# Anderson's bound from overlapping clusters, with boundary terms: 4 electrons in 5 orbitals of the molecule C=C=BO

The molecule C₂H₃BO (SMILES C=C=BO, with its heavy atoms numbered from the left). It lies in the xy plane. Bond lengths in Å: C1–C2 1.31; C2–B 1.37. We keep 4 electrons in 5 atom-centred combinations of RHF/cc-pVDZ orbitals, and freeze the other 24. They are 1 = pz(C1), 2 = pz(C2), 3 = p(C2), 4 = p(B), 5 = pz(B). Only the Coulomb integrals (pp|qq) and the larger exchange integrals (pq|pq) are kept, and the mean field of the others is included in h. Off-diagonal elements of h that are smaller than 40 millihartree are dropped.

H = Σ h_pq E_pq + ½ Σ (pq|rs) (E_pq E_rs − δ_qr E_ps), where E_pq = a†_p↑ a_q↑ + a†_p↓ a_q↓. It is defined by these rounded integrals, in units of 5 millihartree, with h_pq = h_qp and (pq|rs) = (qp|rs) = (rs|pq). Any others are zero.
h11 = −242, h22 = −311, h33 = −309, h44 = −207, h55 = −197, h12 = −32, h25 = −33, h34 = −35
(11|11) = 121, (11|22) = 68, (11|33) = 65, (11|44) = 38, (11|55) = 36, (22|22) = 128, (22|33) = 112, (22|44) = 62, (22|55) = 61, (33|33) = 122, (33|44) = 64, (33|55) = 60, (44|44) = 99, (44|55) = 88, (55|55) = 99
(23|23) = 7

Proved bounds are rounded outwards, and the gaps between them come from the printed numbers. Means, estimates and other approximate numbers below are rounded one at a time, so a list of them can miss its exact total in the last digit, and one that shows as zero may just be small. The bounds and gains that are used to compare choices come from unrounded coefficients, so a proof with rounded ones can differ from them. Choices that are combined are tuned again together, so their gains do not simply add.

The aim is to bound the lowest energy E of 4 electrons from below. If H is a sum of terms H_c on small clusters, and each has the lowest level e_c, then every H_c − e_c is a sum of squares, and E ≥ Σ e_c. Let z1 = E_11 − 1 be the excess of electrons in orbital 1, S1 its spin, T12 = E_12 + E_21 a hop and P12 = (E_12² + E_21²)/2 a pair hop, and so on.

## A trial state

For an upper bound use a Gutzwiller state ψ. Start from the determinant with these molecular orbitals, given as unnormalized combinations of orbitals 1 to 5:
two electrons in each of (20, 15, 0, 0, 6) and (0, 0, 4, 3, 0)
Expand it in occupations of the original orbitals, and multiply each term by g_p for every doubly occupied p, with g = (0.45, 0.95, 0.75, 0.75, 0.65).
Summing exactly over its determinants gives ⟨z⟩ ≈ (−0.10, −0.05, 0.21, −0.21, −0.85) and E ≤ −770.64.

## Making H short-ranged

Choose a few clusters so that every hop and exchange integral lies in one, preferring those whose couplings are strong and share an orbital: A = {1, 2, 3}, B = {1, 2, 5}, C = {2, 3, 4} and D = {2, 3, 5}. We allow at most four clusters of three orbitals, and stop sooner if an extra one would add little in that respect.
In terms of the z, H has the constant −615.5, the linear terms 25.5 z1 + 52.5 z2 + 49.5 z3 + 94.5 z4 + 97.5 z5, and the repulsion ½ Σ J_pq z_p z_q, with J_pq = (pp|qq) − ½ (pq|pq) for p ≠ q and J_pp = (pp|pp). An exchange integral also contributes (pq|pq)(P_pq − 2 S_p·S_q). The repulsion reaches beyond the clusters, so split it into a part that fits inside them and a long-ranged part W(z) that is a sum of squares when the charges add up to zero. The more is kept inside, the less is lost with W. Tuned numerically for clusters that share each term equally, and rounded, the part inside is
51.9 z1² + 17.3 z2² + 24.9 z3² − 14 z4² + 10.1 z5² + 12.8 z1 z2 + 40.1 z1 z3 − 8 z1 z5 + 44.6 z2 z3 − 15.3 z2 z4 − 21.5 z2 z5 − 33.5 z3 z4 − 9.4 z3 z5
Exact elimination shows that the rest, W, is nonnegative for charges that add up to zero. So W(z − m) ≥ 0 for m = (−0.1, −0.1, 0.2, −0.2, −0.8), which is near ⟨z⟩ and has the same sum as z. Dropping that square leaves W(z) − W(z − m), which has at most a constant and terms that are linear in z. Since Σ z = −1, we can also take a tuned chemical potential μ = −8.9 from every linear term and put it in the constant, which matters because the number of electrons in a cluster is not fixed. Then
H ≥ −646.631 − 10.66 z1 − 22.14 z2 − 11.06 z3 + 15.57 z4 + 26.99 z5 + 51.9 z1² + 17.3 z2² + 24.9 z3² − 14 z4² + 10.1 z5² + 12.8 z1 z2 + 40.1 z1 z3 − 8 z1 z5 + 44.6 z2 z3 − 15.3 z2 z4 − 21.5 z2 z5 − 33.5 z3 z4 − 9.4 z3 z5 − 32 T12 − 14 S2·S3 + 7 P23 − 33 T25 − 35 T34

## Equal shares

Divide each term about equally among the clusters that contain it:
HA = −5.3 z1 − 5.5 z2 − 3.7 z3 + 25.9 z1² + 4.3 z2² + 8.3 z3² + 6.4 z1 z2 − 16 T12 + 40.1 z1 z3 + 14.9 z2 z3 − 4.7 S2·S3 + 2.3 P23
HB = −5.36 z1 − 5.5 z2 + 13.5 z5 + 26 z1² + 4.3 z2² + 5 z5² + 6.4 z1 z2 − 16 T12 − 8 z1 z5 − 10.8 z2 z5 − 16.5 T25
HC = −5.5 z2 − 3.7 z3 + 15.57 z4 + 4.3 z2² + 8.3 z3² − 14 z4² + 14.9 z2 z3 − 4.7 S2·S3 + 2.3 P23 − 15.3 z2 z4 − 33.5 z3 z4 − 35 T34
HD = −5.64 z2 − 3.66 z3 + 13.49 z5 + 4.4 z2² + 8.3 z3² + 5.1 z5² + 14.8 z2 z3 − 4.6 S2·S3 + 2.4 P23 − 10.7 z2 z5 − 16.5 T25 − 9.4 z3 z5

| cluster | lowest level, rounded down, with its three best numbers of electrons |
| --- | --- |
| A | −14.81 with 2 (singlet); −22.36 with 3 (doublet); −22.39 with 4 (singlet) |
| B | −37.95 with 2 (singlet); −35.55 with 3 (doublet); −25.48 with 4 (singlet) |
| C | −59.34 with 2 (singlet); −59.26 with 3 (doublet); −59.27 with 4 (singlet) |
| D | −27.46 with 2 (singlet); −27.42 with 3 (doublet); −20.02 with 4 (singlet) |

So E ≥ −646.631 − 22.39 − 37.95 − 59.34 − 27.46 = −793.771.

## Where the clusters disagree

The bound can be low because we dropped a square, or because the separate ground states of the clusters fail to fit together into one state of all the electrons. To fit, they must at least agree about the orbitals that they share. We compare seven types of operator on those orbitals: charges, squared charges, products of charges, hops, spin couplings, pair hops and hops times charges, by which we mean (z_p + z_q) T_pq. Here are the means in those ground states, for up to three operators of each type, on which they differ most.

| operator | in each cluster | in ψ |
| --- | --- | --- |
| z1 | −0.36 in A, −0.10 in B | −0.10 |
| z2 | 0.38 in A, −0.07 in B, −0.91 in C, 0.63 in D | −0.05 |
| z3 | 0.98 in A, 0.38 in C, −0.98 in D | 0.21 |
| z1² | 0.47 in A, 0.32 in B | 0.31 |
| z2² | 0.47 in A, 0.38 in B, 1.00 in C, 0.69 in D | 0.35 |
| z3² | 1.00 in A, 0.57 in C, 1.00 in D | 0.40 |
| z1 z2 | −0.46 in A, −0.27 in B | −0.26 |
| T12 | 1.77 in A, 1.71 in B | 1.70 |
| S1·S2 | −0.39 in A, −0.42 in B | −0.44 |
| (z1 + z2) T12 | 0.00 in A, −0.15 in B | −0.14 |
| z2 z3 | 0.36 in A, −0.48 in C, −0.66 in D | −0.01 |
| P23 | −0.04 in A, −0.29 in C, −0.18 in D | 0.00 |
| z2 z5 | −0.05 in B, −0.67 in D | −0.05 |
| T25 | 0.78 in B, 1.48 in D | 0.76 |
| S2·S5 | −0.04 in B, −0.23 in D | −0.04 |
| P25 | 0.03 in B, 0.21 in D | 0.03 |
| (z2 + z5) T25 | −0.50 in B, 0.00 in D | −0.47 |

Adding x times an operator to one cluster and taking it from another leaves the sum unchanged. To first order it raises the bound by x times the difference of the means, so it should be added where its mean is larger. But that holds only until another level of a cluster becomes its lowest, which can be almost at once, as tuning μ tends to leave two levels nearly tied. So the means are only a guide. Even operators that aren't in H can be moved.

Here is the bound when some types of operator may be moved in the best way, with μ and the split of the repulsion tuned again each time (computed, not proved). With exactly equal shares it is about −793.44, and all the types together would give about −776.83. To find which of them matter, add them one at a time, best first. Stop at four, or once all the rest would gain less than 1 millihartree or 8% of the remaining gap to the upper bound. Besides rounding, two things can make a proof fall short of these bounds: its tuning favours small coefficients, and leaves W a safety margin.

Alone: charges, −781.26; squared charges, −788.10; products of charges, −786.85; hops, −788.11; spin couplings, −789.75; pair hops, −791.54; hops times charges, −790.08. Take the charges.

Adding next: squared charges, −778.92; products of charges, −780.75; hops, −781.05; spin couplings, −780.27; pair hops, −781.17; hops times charges, −781.21. Take the squared charges.

Adding next: products of charges, −778.51; hops, −778.92; spin couplings, −777.81; pair hops, −778.49; hops times charges, −778.81. Take the spin couplings.

Adding next: products of charges, −777.31; hops, −777.80; pair hops, −777.57; hops times charges, −777.69. Take the products of charges.

## A second bound

Tuned again for that choice, and rounded, the part inside is
63.8 z1² + 24.1 z2² + 16.9 z3² + 8.2 z4² + 2.8 z5² + 31.4 z1 z2 + 24.2 z1 z3 − 7.4 z1 z5 + 24.5 z2 z3 − 19.2 z2 z4 − 25.6 z2 z5 − 21.4 z3 z4 − 30.8 z3 z5
Exact elimination shows that the new W is also nonnegative for charges that add up to zero. With the same m, and μ = −24.9,
H ≥ −631.06 + 13.24 z1 − 2.96 z2 − 10.16 z3 + 37.64 z4 + 35.24 z5 + 63.8 z1² + 24.1 z2² + 16.9 z3² + 8.2 z4² + 2.8 z5² + 31.4 z1 z2 + 24.2 z1 z3 − 7.4 z1 z5 + 24.5 z2 z3 − 19.2 z2 z4 − 25.6 z2 z5 − 21.4 z3 z4 − 30.8 z3 z5 − 32 T12 − 14 S2·S3 + 7 P23 − 33 T25 − 35 T34

Letting the charges, squared charges, spin couplings and products of charges move, and rounding, gives
HA = 7.3 z1 + 2.4 z2 + 1.1 z3 + 36.5 z1² + 10.9 z2² + 1.8 z3² + 10 z1 z2 − 16 T12 − 14.6 S1·S2 + 24.2 z1 z3 + 7.6 z2 z3 − 1.9 S2·S3 + 2.3 P23
HB = 5.94 z1 + 9.1 z2 − 1.2 z5 + 27.3 z1² + 7.9 z2² − 9.7 z5² + 21.4 z1 z2 − 16 T12 + 14.6 S1·S2 − 7.4 z1 z5 − 8.8 z2 z5 − 16.5 T25 + 22 S2·S5
HC = −6.1 z2 + 12.6 z3 + 37.64 z4 + 3.6 z2² + 11.2 z3² + 8.2 z4² + 11.6 z2 z3 − 12.1 S2·S3 + 2.3 P23 − 19.2 z2 z4 − 21.4 z3 z4 − 35 T34
HD = −8.36 z2 − 23.86 z3 + 36.44 z5 + 1.7 z2² + 3.9 z3² + 12.5 z5² + 5.3 z2 z3 + 2.4 P23 − 16.8 z2 z5 − 16.5 T25 − 22 S2·S5 − 30.8 z3 z5

| cluster | lowest level, rounded down, with its three best numbers of electrons |
| --- | --- |
| A | −10.66 with 2 (singlet); −10.67 with 3 (doublet); −10.63 with 4 (singlet) |
| B | −49.73 with 2 (singlet); −49.74 with 3 (doublet); −49.73 with 4 (singlet) |
| C | −55.25 with 1 (doublet); −55.23 with 2 (singlet); −55.21 with 3 (doublet) |
| D | −30.75 with 2 (singlet); −30.76 with 3 (doublet); −30.74 with 5 (doublet) |

So E ≥ −631.06 − 10.67 − 49.74 − 55.25 − 30.76 = −777.48.

The lower bound is at most 6.84 below the upper bound. Evaluating each nonnegative part in ψ shows where that slack lies.

| part | slack |
| --- | --- |
| the dropped square W(z − m) | 0.00 |
| cluster A, above its lowest level | 2.21 |
| cluster B, above its lowest level | 0.36 |
| cluster C, above its lowest level | 1.58 |
| cluster D, above its lowest level | 2.68 |
| rounding of the total and of the rows above | 0.01 |

## Result

So −777.48 ≤ E ≤ −770.64 is proved for this Hamiltonian. The window is 6.84 wide (about 34 millihartree). Diagonalizing in floating point gives E ≈ −772.35, which isn't part of the proof.